A three-state model of the electric field gradient at S in HBS, bounded by hand

HBS is linear, in the order H–B–S along z. It has B–H = 1.19 Å and B–S = 1.61 Å. Take the Coulomb Hamiltonian Ĥ of 8 electrons (14 more are frozen) in 8 orbitals: 6σ² 7σ² 2π⁴ of Hartree–Fock (RHF) in cc-pVDZ, and the 4 virtual combinations closest to the STO-3G space. A is the electric field gradient at S, Σq(3z² − r²)/r⁵ over all other charges q, about that nucleus (in a.u.).

Keep only the RHF determinant Φ and the normalized parts 2π² → 3π² of ĤΦ and 2π → 3π of AΦ. In that order, rounding defines a finite model. With rows separated by semicolons, the energy above Φ's, in 0.01 Eh, is
H = [0, 17, 0; 17, 103, −21; 0, −21, 52],
and A = −0.141 + 0.1B, with
B = [0, 0, 22; 0, −11, 26; 22, 26, −5].
Enclose ⟨B⟩ in the lowest eigenvector ψ of H, whose eigenvalue is E₀. Bounds are rounded outwards.

The bounds on s² and 2sΔ, and the second proof's energy U, are rounded up before they are used. Widths and the percentage come from the printed numbers.

Without its first row and column, H has Gershgorin discs that start at 103 − 21 = 82 and 52 − 21 = 31. By interlacing, its second eigenvalue is at least β = 31. The discs of B give −53 ≤ B ≤ 43. A trial vector with mean energy U and variance σ² is within an angle of ψ whose sine s obeys s² ≤ σ²/(σ² + (β − U)²). If B has mean b and variance Δ² in it, splitting ψ along and across it gives b − 2sΔ − s²(b + 53) ≤ ⟨B⟩ ≤ b + 2sΔ + s²(43 − b).

Φ itself has U = b = 0, σ² = 17² = 289 and Δ² = 22² = 484. So s² ≤ 289/(289 + 31²) ≈ 0.232, 2sΔ ≤ 21.2, and ⟨B⟩ lies in [−34, 32].

First-order perturbation theory gives (1, −17/103, 0/52), and 20 times that rounds to v = (20, −3, 0). Then v·v = 409, Hv = (−51, 31, 63) and Bv = (0, 33, 362), so U = −1113/409 ≈ −2.7213, σ² = 7531/409 − U² ≈ 11.008, b = −99/409 ≈ −0.242 and Δ² = 132133/409 − b² ≈ 323.0. So s² ≤ 11.008/(11.008 + 33.721²) ≈ 0.00959, 2sΔ ≤ 3.53, and ⟨B⟩ lies in [−4.3, 3.8].

Correcting each entry but the first by its residual over H_ii − U gives (20, −3 − 22.8/105.7, −63/54.7), and 5 times that rounds to v = (100, −16, −6). Then v·v = 10292, Hv = (−272, 178, 24) and Bv = (−132, 20, 1814), so U = −30192/10292 ≈ −2.93354, σ² = 106244/10292 − U² ≈ 1.7173, b = −24404/10292 ≈ −2.371 and Δ² = 3308420/10292 − b² ≈ 315.8. So s² ≤ 1.7173/(1.7173 + 33.934²) ≈ 0.00149, 2sΔ ≤ 1.38, and ⟨B⟩ lies in [−3.9, −0.9].

Correcting each entry but the first by its residual over H_ii − U gives (100, −16 − 131.1/105.9, −6 − 6.4/54.9), and 5 times that rounds to v = (500, −86, −31). Then v·v = 258357, Hv = (−1462, 293, 194) and Bv = (−682, 140, 8919), so U = −762212/258357 ≈ −2.9502278, σ² = 2260929/258357 − U² ≈ 0.047338, b = −629529/258357 ≈ −2.437 and Δ² = 80033285/258357 − b² ≈ 303.8. So s² ≤ 0.047338/(0.047338 + 33.95²) ≈ 4.11×10⁻⁵, 2sΔ ≤ 0.224, and ⟨B⟩ lies in [−2.67, −2.21].

A second proof needs no gap. If H + λB − L is positive, its mean in ψ gives λ⟨B⟩ ≥ L − E₀ ≥ L − U, with U = −2.9502 from the last v. Each L is just under the lowest eigenvalue of H + λB, found numerically, at the best of 12 round λ of each sign. For λ = 0.01 and L = −2.9777 that matrix is [2.9777, 17, 0.22; 17, 105.8677, −20.74; 0.22, −20.74, 54.9277]. Eliminating from the last row up, exactly but shown rounded, leaves [2.97682, 17.08307; 17.08307, 98.03654], and finally 2.97682 − 17.08307²/98.03654 ≈ 6×10⁻⁵. All pivots are positive, so ⟨B⟩ ≥ (−2.9777 + 2.9502)/0.01 = −2.75.

For λ = −0.01 and L = −2.926 that matrix is [2.926, 17, −0.22; 17, 106.036, −21.26; −0.22, −21.26, 54.976]. Eliminating from the last row up, exactly but shown rounded, leaves [2.92512, 16.91492; 16.91492, 97.81446], and finally 2.92512 − 16.91492²/97.81446 ≈ 4×10⁻⁵. All pivots are positive, so ⟨B⟩ ≤ (−2.926 + 2.9502)/(−0.01) = −2.42.

The second proof's interval is 1.4 times narrower than the first proof's best. Together they put ⟨B⟩ in [−2.67, −2.42], and this model's ⟨A⟩ in [−0.408, −0.383] a.u. Diagonalization (uncertified) gives E₀ = −2.9512, a second eigenvalue of 45.1 against β = 31, and ⟨B⟩ = −2.584, of whose size the width is 9.7%. With all ¹A₁ states of these orbitals, ⟨A⟩ would be −0.44; the bounds cover neither the truncation nor the rounding.